The best order of 6 unequal ions in a linear harmonic trap

6 classical particles move on the x axis: 4 of kind A (charge q = 3, trap energy x²) and 2 of kind B (charge q = 4, trap energy 0.5x²). A pair at distance r adds qq′/r. Find the order in the ground state, and enclose its energy E₀.

Bounds, including the cost of other orders, are rounded outwards (lower ones down, upper ones up), and the closest rival's energy down and its slack up. Percentages come from the printed bounds.

Clusters first. Write each trap energy as kx²/2. The k total 10, so Lagrange's identity bounds the trap energy below by Σ_pairs kk′r²/20, and each pair can be minimized alone.
pair | number | energy | best r | minimum
AA | 6 | (1/5)r² + 9/r | 2.823 | 4.7820
AB | 8 | (1/10)r² + 12/r | 3.915 | 4.5979
BB | 1 | (1/20)r² + 16/r | 5.429 | 4.4208
So E₀ ≥ 69.89. The sum of a triple's three such pair energies has the minimum (certified as below) AAA 16.006 (×4), AAB 14.937 (×12), BAB 14.035 (×4). Each pair lies in 4 triples, and dividing the total by 4 gives E₀ ≥ 74.85. The 15 clusters of 4, divided by 6, give 78.59. The 6 clusters of 5, divided by 4, give 81.59.

In a fixed order each pair energy is convex in x′ − x, so it lies above its tangent at trial positions, a constant force qq′/r². The particles then decouple. With G the net force on one from the others, minimizing kx²/2 − Gx gives E ≥ E_trial − Σ (kx − G)²/(2k) for that whole order. Take BAAAAB at −4.3, −2.1, −0.7, 0.7, 2.1, 4.3. For each later particle, a row gives the distance, the pair energy and the force on that particle.
B₁ | 2.2, 5.455, 2.479 | 3.6, 3.333, 0.926 | 5, 2.4, 0.48 | 6.4, 1.875, 0.293 | 8.6, 1.86, 0.216
A₂ | 1.4, 6.429, 4.592 | 2.8, 3.214, 1.148 | 4.2, 2.143, 0.51 | 6.4, 1.875, 0.293
A₃ | 1.4, 6.429, 4.592 | 2.8, 3.214, 1.148 | 5, 2.4, 0.48
A₄ | 1.4, 6.429, 4.592 | 3.6, 3.333, 0.926
A₅ | 2.2, 5.455, 2.479
particle | G | kx | slack
B₁ | −4.394 | −4.3 | 0.0044
A₂ | −4.064 | −4.2 | 0.0046
A₃ | −0.702 | −1.4 | 0.12
A₄ | 0.702 | 1.4 | 0.12
A₅ | 4.064 | 4.2 | 0.0046
B₆ | 4.394 | 4.3 | 0.0044
The rows' pair energies sum to 14.923 + 13.661 + 12.043 + 9.762 + 5.455, and the trap adds 28.290. The minimum for BAAAAB is therefore in [83.87, 84.14].

trial for BAAAAB | lower | upper | gap/E₀
equal spacing 1.7 from −4.25, matched to the equilibrium | 70 | 87 | 20%
equilibrium rounded to 0.1 | 83.87 | 84.14 | 0.32%
equilibrium rounded to 0.01 | 84.091 | 84.106 | 0.018%
equilibrium rounded to 0.001 | 84.104325 | 84.104346 | 2.5×10⁻⁵%
Measured from the final upper bound, the cluster bounds leave 17%, 11%, 6.6% and 3.0%.

The closest rival, AAAABB, taken at −3.1, −1.6, −0.3, 1.1, 2.8, 5, has the unbalanced forces 0.014, −0.255, 0.806, −0.805, 0.26, −0.02, so it can't go below its energy less its slack, 89.536 − 0.375 = 89.161. Certifying all 9 orders (up to reflection) at their equilibria, in interval arithmetic, took 0.01 s.
rank | order | spacings | E, at least
1 | BAAAAB | 2.23, 1.41, 1.33, 1.41, 2.23 | 84.104343
2 | AAAABB | 1.50, 1.33, 1.34, 1.75, 2.19 | 89.50
3 | ABAAAB | 1.50, 1.56, 1.31, 1.39, 2.22 | 91.37
4 | AAABAB | 1.48, 1.31, 1.45, 1.46, 2.18 | 93.41
5 | AABAAB | 1.45, 1.40, 1.42, 1.38, 2.21 | 93.91
6 | ABAABA | 1.49, 1.55, 1.30, 1.55, 1.49 | 98.85
7 | AAABBA | 1.46, 1.30, 1.43, 1.63, 1.44 | 101.40
8 | AABABA | 1.44, 1.38, 1.42, 1.54, 1.47 | 101.59
9 | AABBAA | 1.42, 1.36, 1.54, 1.36, 1.42 | 104.59
The first equilibrium's energy is at most 84.104344. So 84.104343 ≤ E₀ ≤ 84.104344, and the ground state is BAAAAB. Any inequivalent order costs at least 5.3 more, about 6.3% of E₀.